²⁴Na in the d5/2–s1/2–d3/2 shell model with a surface delta force, spin 0

²⁴Na is modelled as three protons and five neutrons outside an inert ¹⁶O core, in the finite basis of the orbits 0d5/2, 1s1/2 and 0d3/2 at ε = 0, 0.9 and 5.1 MeV. They interact only through the surface delta force −4πA δ(Ω₁₂), with all radial integrals set to 1 and A = 0.7 MeV. Bound E, the lowest of the 836 levels with spin I = 0.

Bounds are rounded outwards (lower ones down, upper ones up). Gaps come from the printed numbers.

Diagonal elements of the interaction V, in MeV:
d5/2–d5/2, J = 0…5: −2.10, −1.14, −0.48, −0.64, −0.20, −1.00
d5/2–s1/2, J = 2, 3: −0.56, −1.40 (T = 0) and −0.84, 0 (T = 1)
d5/2–d3/2, J = 1…4: −2.52, −1.00, −0.52, −1.00 (T = 0) and 0, −0.24, 0, −0.80 (T = 1)
s1/2–s1/2, J = 0, 1: −0.70, −0.70
s1/2–d3/2, J = 1, 2: −1.40, −0.84 (T = 0) and 0, −0.56 (T = 1)
d3/2–d3/2, J = 0…3: −1.40, −0.84, −0.28, −0.84
Between J = 0 pairs in d5/2, s1/2, d3/2, V ≈ [−2.10, −1.21, −1.71; −1.21, −0.70, −0.99; −1.71, −0.99, −1.40].

Average over all determinants of protons (d5/2)³, neutrons (d5/2)⁵. Pair counts times means of the unrounded V, isospin 0 then 1, are 8.75·(−0.900) + 19.25·(−0.420) for d5/2–d5/2. With Σε = 0, this centroid, taken without regard to spin, is −15.96.

H is the sum over 28 pairs of V + (ε₁ + ε₂)/7, whose lowest eigenvalues, with their (J, T), are at least −3.765 (0, 1), −3.708 (1, 0), −2.227 (3, 0) and −2.000 (2, 1). So E ≥ 28·(−3.765) ≥ −105.42. By Yang's bound one pair state holds at most 8·18/(2·24) = 3 pairs, so filling the multiplets gives E ≥ 9·(−3.765) + 9·(−3.708) + 10·(−2.227) ≥ −89.53.

Minimizing ⟨H⟩ over two-body density matrices that obey necessary conditions gives a lower bound. Coupled to good angular momentum, the matrix has 63 entries, with ⟨I²⟩ = 0 and ⟨T²⟩ ≥ 2. D, Q and G require ⟨O†O⟩ ≥ 0 for O = aa, a†a† and a†a, and T1 and T2 require ⟨O†O + OO†⟩ ≥ 0 for a†a†a† and a†a†a, in blocks labelled by the rank and isospin of O. Where a row's optimum clearly violates a block not yet imposed, one is named. The last row gives up isospin averaging, to fix exactly Z = 3 valence protons.
conditions | blocks, largest size | E ≥ | gap | violated eigenvalue | time
D | 10, 5 | −73.53 | 882% | G(1, 0): −3.4 | 20 ms
DQ | 20, 5 | −73.43 | 881% | G(1, 0): −3.0 | 30 ms
DG | 22, 8 | −31.46 | 165% | T2(3/2, 1/2): −0.16 | 70 ms
DQG | 32, 8 | −31.46 | 165% | T2(3/2, 1/2): −0.16 | 70 ms
+T1 | 45, 22 | −30.94 | 156% | T2(3/2, 1/2): −0.13 | 0.2 s
+T2 | 60, 66 | −27.46 | 96% | – | 1 s
+sharp Z | 64, 130 | −26.72 | 84% | – | 13 s
From above, diagonalization (20,564 states, 5 s) gives −21.82. So −26.72 ≤ E ≤ −21.82 MeV, with the lower bound from the +sharp Z row, whose own certificate isn't printed. Gaps to that upper bound are shares of 5.86 MeV, the trial state's gain below the centroid.

In the trial state, the DQG certificate's squares make up its gap of 9.64 MeV (G 89%, D 11%). Of its 12 G blocks, these matter most. Listed, from unrounded values, are the lowest eigenvalue at the DQ optimum, the MeV lost if the block is dropped, its squares' value in the trial state, and the main transitions in its leading square (where that is well determined).
block | eigenvalue | loss | value | transitions
(1, 0) | −3.00 | 4.0 | 0.41 | –
(3, 0) | −1.54 | 3.5 | 1.79 | 32% d3/2→d5/2, 25% d5/2→s1/2, 22% s1/2→d5/2
(1, 1) | −1.06 | 2.1 | 1.63 | 54% d3/2→d5/2, 22% d5/2→d5/2, 9% s1/2→s1/2
(2, 1) | −0.36 | 1.9 | 1.21 | 39% d3/2→s1/2, 26% d3/2→d5/2, 18% s1/2→d5/2
(2, 0) | −1.70 | 0.99 | 1.10 | 41% d3/2→s1/2, 36% d3/2→d5/2, 13% s1/2→d3/2
(3, 1) | −0.22 | 0.78 | 2.38 | 25% d3/2→d5/2, 25% s1/2→d5/2, 24% d5/2→d5/2
(0, 1) | −0.74 | 0.0061 | 0.03 | 91% d3/2→d3/2, 8% d5/2→d5/2

The orbits' occupations (uncertified), and the number of pairs in the fullest J = 0 isotriplet:
optimum | d5/2 | s1/2 | d3/2 | pairs
DQ | 4.58 | 2.00 | 1.42 | 18.43
DQG | 5.44 | 1.73 | 0.83 | 2.86
+T1 | 5.33 | 1.59 | 1.08 | 2.75
+T2 | 5.80 | 1.59 | 0.61 | 2.09
diagonalization | 5.61 | 1.81 | 0.58 | 2.01

The lowest level of each of these spins, with the same H, has these two lower bounds and upper bound:
I | DQG | +T2, proton number fixed exactly | E ≤
0 | −31.46 | −26.72 | −21.82
1 | −31.38 | −26.55 | −22.98
2 | −31.17 | −26.19 | −22.97
3 | −30.81 | −25.64 | −22.43
4 | −30.31 | −24.88 | −22.63
5 | −29.66 | −23.88 | −21.53
6 | −28.82 | −22.61 | −20.17
These figures can't order I = 0, 2, 3, 4 or 5 against I = 1. Above the I = 1 level, I = 6 lies at 0.37 to 6.38 MeV.